Three-index conditions on a few orbitals: InH₃ with In–H at 2.9 Å, (6e, 7o)

The model geometry is planar D3h, with these bond lengths in Å: each In–H 1.73. From there In–H1, In–H2 and In–H3 are set to 2.9 Å, the pieces moving rigidly. H is the Coulomb Hamiltonian of 6 electrons in the 7 natural orbitals of a ¹A₁ CASSCF/def2-SVP (core potential on In) solution, with 9 inner orbitals (4 a₁, 1 a₂, 2 b₁, 2 b₂) kept full. This finite model is defined by its integrals in double precision, and its lower bounds say nothing about the continuum.

Orbitals (C2v labels; main atomic weights):
1 (a₁): In 5s
2 (a₁): σ(In–H1); H1 1s 49%, In 5p 26%
3 (b₂): σ(In–H2, In–H3); H2/H3 1s 73%, In 5p 26%
4 (a₁): σ*(In–H); H 1s 90%, In 5s 10%
5 (a₁): σ*(In–H1); In 5p 72%, H1 1s 18%
6 (b₂): σ*(In–H2, In–H3); In 5p 72%, H2/H3 1s 27%
7 (b₁): In 5pπ

The determinant Φ with occupations |2220000⟩ lies at −190.5884 hartree. E is H's lowest singlet eigenvalue, in millihartree (mEh) from there, and −E will be called the correlation energy. On which orbitals must T1 and T2′ be imposed to mend the DQG lower bound?

Energy bounds are rounded outwards (lower ones down, upper ones up). The gaps and percentages that follow come from the printed numbers.

⟨H⟩ is linear in the one- and two-electron density matrices (the moments), so its minimum under conditions that every state obeys is a lower bound, here certified in interval arithmetic. The minimizing moments are called the optimum. With annihilators a, occupations n = a†a and their total N, ⟨B†B⟩ ≥ 0 for any linear combination B of monomials aa (D), a†a† (Q) or a†a (G). For aaa (T1) or a†aa (T2), the three-electron terms cancel in ⟨B†B + BB†⟩ ≥ 0. T2′ is ⟨B†B + CC†⟩ ≥ 0, where C is of type a†aa and B adds single annihilators to it. The moments are spin-invariant, and obey the sum rules ⟨X(N − 6)⟩ = ⟨XS_z⟩ = 0 for X = 1 or a†a.

Full CI (152 ¹A₁ functions) gives a state Ψ with the leading weights |2220000⟩ 0.580, |2022000⟩ 0.099, |2202000⟩ 0.099, |2111010⟩ 0.061, |2201100⟩ 0.030, |2021100⟩ 0.030 and occupations 1.930, 1.577, 1.577, 0.615, 0.135, 0.135, 0.031. With such a weight, Φ may lie well above the Hartree–Fock determinant, which would make relative gaps look smaller. Ψ proves E ≤ −189.568 and is numerically exact, so a lower bound's gap to that is its own slack. DQG gives E ≥ −203.62 in 0.2 s, a gap of 14.052 mEh, or 7.4% of the correlation energy.

Restricted to k orbitals, T1 and T2′ are matrices with one row for each operator, or k(2k² − k + 1) spin-adapted rows. The DQG optimum, with (uncertified) occupations 1.892, 1.592, 1.592, 0.588, 0.146, 0.146, 0.046, violates them by over 10⁻⁵ on 11 of the 21 pairs, 33 of the 35 triples and 35 of the 35 quadruples of orbitals. An eigenvalue is the least value of a condition's mean square over B with coefficients of norm 1. Each line below adds the conditions on one of the most violated sets to DQG, or on all sets of a size at once, as separate matrices.
orbitals | rows | lowest eigenvalue | E ≥ | DQG gap closed
{1,5} | 14 | −0.012 | −203.47 | 1.1%
{1,6} | 14 | −0.012 | −203.47 | 1.1%
{4,5,6} | 48 | −0.027 | −203.26 | 2.6%
{1,2,4} | 48 | −0.022 | −202.91 | 5.1%
{1,2,5} | 48 | −0.019 | −203.09 | 3.8%
{1,2,4,5} | 116 | −0.034 | −199.57 | 29%
{3,4,5,6} | 116 | −0.030 | −202.94 | 4.8%
{2,4,5,6} | 116 | −0.030 | −202.29 | 9.5%
{1,4,5,6} | 116 | −0.028 | −202.15 | 10%
all pairs | 294 | – | −202.98 | 4.6%
all triples | 1680 | – | −200.37 | 23%
all quadruples | 4060 | – | −197.40 | 44%

Now grow the best of those quadruples, 1 [In 5s], 2 [σ(In–H1)], 4 [σ*(In–H)] and 5 [σ*(In–H1)], by adding each time the orbital that exposes the lowest eigenvalue. The DQG optimum violates T1 on the set. For B = a₅↑a₄↑a₁↑ (braces are anticommutators), {B†, B} = n₁↑n₄↑n₅↑ + (1−n₁↑)(1−n₄↑)(1−n₅↑) = 1 − n₁↑ − n₄↑ − n₅↑ + n₁↑n₄↑ + n₁↑n₅↑ + n₄↑n₅↑ has the mean 0.025 in Ψ, but −0.005 in that optimum.
The DQG optimum violates T2′ on the set. For B = a†₁↓a₄↑a₁↑, {B†, B} = n₁↑(1−n₁↓)n₄↑ + (1−n₁↑)n₁↓(1−n₄↑) = n₁↓ − n₁↑n₁↓ + n₁↑n₄↑ − n₁↓n₄↑ has the mean 0.005 in Ψ, but −0.011 in that optimum. With 116 rows on {1,2,4,5} (0.4 s), E ≥ −199.57: 29% of the DQG gap is closed.

Adding orbital 3, 6 or 7 would expose an eigenvalue of −0.020, −0.019 or −0.0082, so 3 [σ(In–H2, In–H3)] is next. The previous optimum violates T1 on the enlarged set. Take B₁ = a₃↓a₃↑a₂↑ and B₂ = a₄↓a₄↑a₂↑.
rounded mean of | Ψ | optimum
{B₁†, B₁} = n₂↑n₃↑n₃↓ + (1−n₂↑)(1−n₃↑)(1−n₃↓) = 1 − n₂↑ − n₃↑ − n₃↓ + n₂↑n₃↑ + n₂↑n₃↓ + n₃↑n₃↓ | 0.618 | 0.630
{B₂†, B₂} = n₂↑n₄↑n₄↓ + (1−n₂↑)(1−n₄↑)(1−n₄↓) | 0.115 | 0.105
{B₁†, B₂} = [n₂↑ + (1−n₂↑)]a†₃↑a†₃↓a₄↓a₄↑ = a†₃↑a†₃↓a₄↓a₄↑ | −0.250 | −0.265
In the last column the cross term's size exceeds the Cauchy–Schwarz limit √(0.630×0.105) = 0.257. For B = 2B₁ + 5B₂, ⟨B†B + BB†⟩ = 4×0.630 + 25×0.105 − 20×0.265 = −0.155, against 0.347 in Ψ.
The previous optimum violates T2′ on the enlarged set. Take B₁ = a†₂↓a₃↑a₁↑, B₂ = a†₃↓a₂↑a₁↑ and B₃ = a†₁↓a₃↑a₁↑.
rounded mean of | Ψ | optimum
{B₁†, B₁} = n₁↑(1−n₂↓)n₃↑ + (1−n₁↑)n₂↓(1−n₃↑) = n₂↓ − n₁↑n₂↓ + n₁↑n₃↑ − n₂↓n₃↑ | 0.1468 | 0.1534
{B₂†, B₂} = n₁↑n₂↑(1−n₃↓) + (1−n₁↑)(1−n₂↑)n₃↓ | 0.1468 | 0.1373
{B₃†, B₃} = n₁↑(1−n₁↓)n₃↑ + (1−n₁↑)n₁↓(1−n₃↑) | 0.0092 | 0.0013
{B₁†, B₂} = −[n₁↑ + (1−n₁↑)]a†₃↑a†₃↓a₂↓a₂↑ = −a†₃↑a†₃↓a₂↓a₂↑ | −0.0715 | −0.0875
{B₁†, B₃} = −[n₁↑n₃↑ − (1−n₁↑)(1−n₃↑)]a†₁↓a₂↓ = (1 − n₁↑ − n₃↑)a†₁↓a₂↓ | 0.0108 | 0.0096
{B₂†, B₃} = [n₁↑ + (1−n₁↑)]a†₁↓a†₂↑a₃↓a₃↑ = a†₁↓a†₂↑a₃↓a₃↑ | 0.0108 | 0.0151
For B = B₁ + B₂ − 4B₃, the last column gives ⟨B†B + BB†⟩ = 0.1534 + 0.1373 + 16×0.0013 − 2×0.0875 − 8×0.0096 − 8×0.0151 = −0.0611, against 0.1250 in Ψ. With 230 rows on {1,2,3,4,5} (0.4 s), E ≥ −197.62: 43% of the DQG gap is closed.

Adding orbital 6 or 7 would expose an eigenvalue of −0.027 or −0.0094, so 6 [σ*(In–H2, In–H3)] is next. The previous optimum violates T1 on the enlarged set. Take B₁ = a₅↑a₄↑a₂↑ and B₂ = a₆↑a₄↑a₃↑.
rounded mean of | Ψ | optimum
{B₁†, B₁} = n₂↑n₄↑n₅↑ + (1−n₂↑)(1−n₄↑)(1−n₅↑) = 1 − n₂↑ − n₄↑ − n₅↑ + n₂↑n₄↑ + n₂↑n₅↑ + n₄↑n₅↑ | 0.0183 | 0.0186
{B₂†, B₂} = n₃↑n₄↑n₆↑ + (1−n₃↑)(1−n₄↑)(1−n₆↑) | 0.0183 | 0.0108
{B₁†, B₂} = [n₄↑ + (1−n₄↑)]a†₂↑a†₅↑a₆↑a₃↑ = a†₂↑a†₅↑a₆↑a₃↑ | −0.0177 | −0.0174
In the last column the cross term's size exceeds the Cauchy–Schwarz limit √(0.0186×0.0108) = 0.0142. For B = B₁ + B₂, ⟨B†B + BB†⟩ = 0.0186 + 0.0108 − 2×0.0174 = −0.0054, against 0.0012 in Ψ.
The previous optimum violates T2′ on the enlarged set. Take B₁ = a†₁↓a₆↑a₃↑, B₂ = a†₆↓a₆↑a₅↑ and B₃ = a†₆↓a₆↑a₄↑.
rounded mean of | Ψ | optimum
{B₁†, B₁} = (1−n₁↓)n₃↑n₆↑ + n₁↓(1−n₃↑)(1−n₆↑) = n₁↓ − n₁↓n₃↑ − n₁↓n₆↑ + n₃↑n₆↑ | 0.1648 | 0.1589
{B₂†, B₂} = n₅↑n₆↑(1−n₆↓) + (1−n₅↑)(1−n₆↑)n₆↓ | 0.0437 | 0.0343
{B₃†, B₃} = n₄↑n₆↑(1−n₆↓) + (1−n₄↑)(1−n₆↑)n₆↓ | 0.0135 | 0.0052
{B₁†, B₂} = [n₆↑ + (1−n₆↑)]a†₃↑a†₆↓a₅↑a₁↓ = a†₃↑a†₆↓a₅↑a₁↓ | −0.0049 | −0.0065
{B₁†, B₃} = [n₆↑ + (1−n₆↑)]a†₃↑a†₆↓a₄↑a₁↓ = a†₃↑a†₆↓a₄↑a₁↓ | −0.0131 | −0.0189
{B₂†, B₃} = [n₆↑(1−n₆↓) − (1−n₆↑)n₆↓]a†₅↑a₄↑ = (n₆↑ − n₆↓)a†₅↑a₄↑ | −0.0116 | −0.0140
For B = B₁ + 2B₂ + 5B₃, the last column gives ⟨B†B + BB†⟩ = 0.1589 + 4×0.0343 + 25×0.0052 − 4×0.0065 − 10×0.0189 − 20×0.0140 = −0.0689, against 0.2945 in Ψ. With 402 rows on {1,2,3,4,5,6} (0.9 s), E ≥ −192.14: 82% of the DQG gap is closed.

Orbital 7 [In 5pπ] comes last. With 644 rows on {1,2,3,4,5,6,7} (1.2 s), E ≥ −190.264: 95% of the DQG gap is closed, and 0.696 mEh (0.37% of the correlation energy) is left.

Leaving one orbital out loses part of the full gain, from DQG to T1 and T2′ on all orbitals:
orbital | occupation in Ψ | E ≥ | share of the full gain lost
1 [In 5s] | 1.930 | −197.30 | 53%
2 [σ(In–H1)] | 1.577 | −199.11 | 66%
3 [σ(In–H2, In–H3)] | 1.577 | −196.95 | 50%
4 [σ*(In–H)] | 0.615 | −200.41 | 76%
5 [σ*(In–H1)] | 0.135 | −198.07 | 58%
6 [σ*(In–H2, In–H3)] | 0.135 | −196.14 | 44%
7 [In 5pπ] | 0.031 | −192.14 | 14%

So 6 of the 7 orbitals, with 62% of the rows, bring 86% of what all 7 gain.